Ground-state energy of a 1:2 mixture of vortices with Z = 1 and 26 in 2 dimensions

Classical vortices of the species P and Q, with charges Z = 1 and 26, fill a plane in the proportions 1:2. The pair energy is −Z_i Z_j ln r. A rigid background of charge density −1 neutralizes them, so a formula unit takes the area 53. Bound E₀, the infimum of the energy per formula unit PQ₂ over all periodic arrangements, with any cell.

Bounds are rounded outwards (lower ones down, upper ones up). Gaps and other differences come from the printed bounds.

Spread each charge over a disc of radius a. That can only lower the repulsions, and the smeared system's field energy is nonnegative. Undoing the self-energy and the change in the background's attraction leaves (Z²/2)(ln a − 1/4) − πZa²/4 per particle (Onsager, Lieb and Narnhofer). With one radius for all, the best area is ΣZ²/ΣZ = 1353/53, so a = 2.851 and E₀ ≥ 201.27 (bounds use the unrounded a). It's better to let each cover just the background that it neutralizes, which gives Z²(½ ln a − 3/8):
species | a | bound per particle | number
P | 0.56419 | −0.6612 | 1
Q | 2.8768 | 103.6589 | 2
The sum is E₀ ≥ 206.656.

Neutral crystals can coexist as thick slabs, and their energies add. The table gives Ewald energies per particle. It has the pure crystals and the best compounds tried (overall or for this composition), whose free parameters are tuned within a range.
formula | structure type | if unmixed | change | value, at most
P | triangular | – | – | −0.66055
Q | triangular | – | – | 104.08063
PQ | honeycomb | 51.71004 | 0.031 | 51.74059
PQ₂ | double rows (b/a = 3.78) | 69.16690 | 0.69 | 69.85973
PQ₂ | snub square | 69.16690 | 0.90 | 70.06326
PQ₂ | Lieb | 69.16690 | 1.9 | 71.02702
P₂Q | centred honeycomb | 34.25318 | −0.12 | 34.13109
P₄Q | squares in squares | 20.28769 | −0.014 | 20.27322
P₆Q | triangles in triangles | 14.30248 | −0.013 | 14.28906
The lowest combination with the right composition is (3/2) Q + (1/2) P₂Q, with E ≤ 207.318. Here P₂Q is p6mm with a = 5.686, Q at (0, 0), P at (1/3, 2/3). This state is 0.662 above the better smearing bound. Overlaps account (from unrounded values) for 0.7% (P–Q) and 12.1% (Q–Q), and field energy for the rest.

More generally, replace each pair energy by a smooth h_ij(r) that is no larger. If the matrix of Fourier transforms ĥ_ij(k) is positive semidefinite, the sum of h over all pairs and self-pairs is a sum of squares over k, so keeping k = 0 alone gives E₀ ≥ [Σ n_i n_j ∫(h_ij − v_ij)/53 − Σ n_i h_ii(0)]/2, where n = 1, 2 and v_ij is the true pair energy. A semidefinite program takes h_ij as a Gaussian-smoothed pair energy plus a polynomial in r² times a Gaussian, and interval arithmetic verifies it. Its dual is the relaxed optimum, a set of neighbour shells (uncertified, and counted only above 0.02 neighbours) that no crystal need have. The uniform discs aren't among these functions, which is why a low degree can do worse. The table has the nearest shell of each kind of pair. Gaps are relative to ΣZ² = 1353, the coupling of a formula unit.
method | P around P | Q around P | Q around Q | lower bound | gap | seconds (per Gaussian width)
one radius | – | – | – | 201.27 | 0.45% | –
own radii | – | – | – | 206.656 | 0.049% | –
degree 3 | 7.67 at 1.86 | 3.67 at 3.85 | 6.21 at 5.55 | 205.49 | 0.14% | 0.2
degree 7 | 5.5 at 1.45 | 2.81 at 3.61 | 5.93 at 5.50 | 206.966 | 0.026% | 0.4
degree 15 | 1.49 at 1.16 | 3.25 at 3.49 | 5.91 at 5.51 | 207.083 | 0.017% | 0.8
degree 25 | 1.52 at 1.17 | 3.24 at 3.49 | 5.91 at 5.51 | 207.085 | 0.017% | 1.8
So 207.085 ≤ E₀ ≤ 207.318. For comparison, Q has 6 Q around Q at 5.48; P₂Q has 3 P around P at 3.28, 3 Q around P at 3.28 and 6 Q around Q at 5.69.

Do the species mix? For one species with Z = 1 at density 1, the same method proves an energy ε of at least −0.6605588 per particle. By scaling, a fully separated state, whatever its crystals, has E ≥ Σ n Z²(ε + ¼ ln Z) ≥ 207.500, and the pure crystals above give E ≤ 207.501. The combination above is lower, so mixing saves between 0.182 and 0.416 per formula unit.